Is there a gap in a dipole-conserving chain of thin-torus type?

Each site of an infinite chain has the states |0⟩, |1⟩, and H = Σhᵢ, where hᵢ acts on 4 consecutive sites as P₁ + P₂, with orthogonal projectors on
P₁: 3|0110⟩ − 2|1001⟩
P₂: the span of |0000⟩, |0001⟩, |0111⟩, |1000⟩, |1110⟩, |1111⟩
Bound Δ, the infimum of the positive spectrum over all finite defects and domain walls between zero-energy states.

Lower bounds on the levels εₘ are rounded down.

The moves conserve the count N(1). Up to period 3, the repeating pattern on which no term acts is 01.

Upper bounds. H maps a finite defect in such patterns only to other shapes and positions of it, and any positive level among these is at least Δ (z is the Bloch phase per step, tried at ±1). A search of hundreds of defects for low levels gave these examples:
- …0101 11011000 0101… and …0101 11100100 0101… form a closed class, which stays in place. On it 13H = [[74,−6], [−6,69]]. Here the lowest level is 5.
- …0101 1 1010… cannot move. On it H = 2.
- …0101 10 0101… only hops, in steps of 2. On it 13H = 13 − 6z − 6z⁻¹. At z = 1 this is 1/13.

On 5 sites, h₁+h₂ splits the strings on which it acts into connected classes:
00000 (and 7 more with this spectrum): 2
00010 (and 7 more with this spectrum): 1
00110 01001 (and 3 more with this spectrum): [[9,−6], [−6,4]]/13, eigenvalues 0, 1

On 7 sites, h₁+h₂+h₃+h₄ has these lowest classes:
0000110 0001001 (and 1 more with this spectrum): [[35,−6], [−6,17]]/13, characteristic polynomial 13x² − 52x + 43, eigenvalues (26 − 3√13)/13, (26 + 3√13)/13
0001010 (and 7 more with this spectrum): 1
0001100 0010010 (and 3 more with this spectrum): [[22,−6], [−6,4]]/13, characteristic polynomial 13x² − 26x + 4, eigenvalues (13 − 3√13)/13, (13 + 3√13)/13
0010110 0011001 0100101 (and 7 more with this spectrum): [[9,−6,0], [−6,13,−6], [0,−6,4]]/13, eigenvalues 0, 7/13, 19/13
0011011 0100111 (and 3 more with this spectrum): [[9,−6], [−6,17]]/13, characteristic polynomial 13x² − 26x + 9, eigenvalues (13 − 2√13)/13, (13 + 2√13)/13
0110001 1000110 1001001: [[35,0,−6], [0,35,−6], [−6,−6,8]]/13, characteristic polynomial (13x − 35)(13x² − 43x + 16), eigenvalues (43 − 3√113)/26, 35/13, (43 + 3√113)/26
0110110 0111001 1001110: [[18,−6,−6], [−6,30,0], [−6,0,30]]/13, characteristic polynomial (13x − 30)(13x² − 48x + 36), eigenvalues (24 − 6√3)/13, 30/13, (24 + 6√3)/13

Lower bounds. Let εₘ be the least nonzero level of m consecutive terms with open ends. Terms more than 3 apart commute, so their products are ≥ 0, and ‖h‖ ≤ 1. Squaring the block and adding its translates, as Knabe did, then gives Δ ≥ (mεₘ − 3²)/(m − 3), which no length below makes positive. A semidefinite program also looks for a γ for which H² − γH splits into positive m-term pieces and positive distant products, so Δ ≥ γ.
m | largest matrix | εₘ ≥ | in the class of | unknowns in the program | γ | seconds
4 | 3 | 0.1679 | 0001100 | 56 | fails (≈ −0.55) | 0.04
5 | 6 | 0.0485 | 00011010 | 138 | fails (≈ −0.21) | 0.09
6 | 6 | 0.0485 | 000110100 | 329 | fails (≈ −0.16) | 0.2
7 | 10 | 0.0173 | 0001101010 | 770 | fails (≈ −0.094) | 0.6
8 | 10 | 0.0173 | 00011010100 | 1776 | fails (≈ −0.068) | 3
9 | 20 | 0.00686 | 000110101010 | 4098 | fails (≈ −0.047) | 16

So Δ ≤ 1/13, and none of these lower bounds is positive.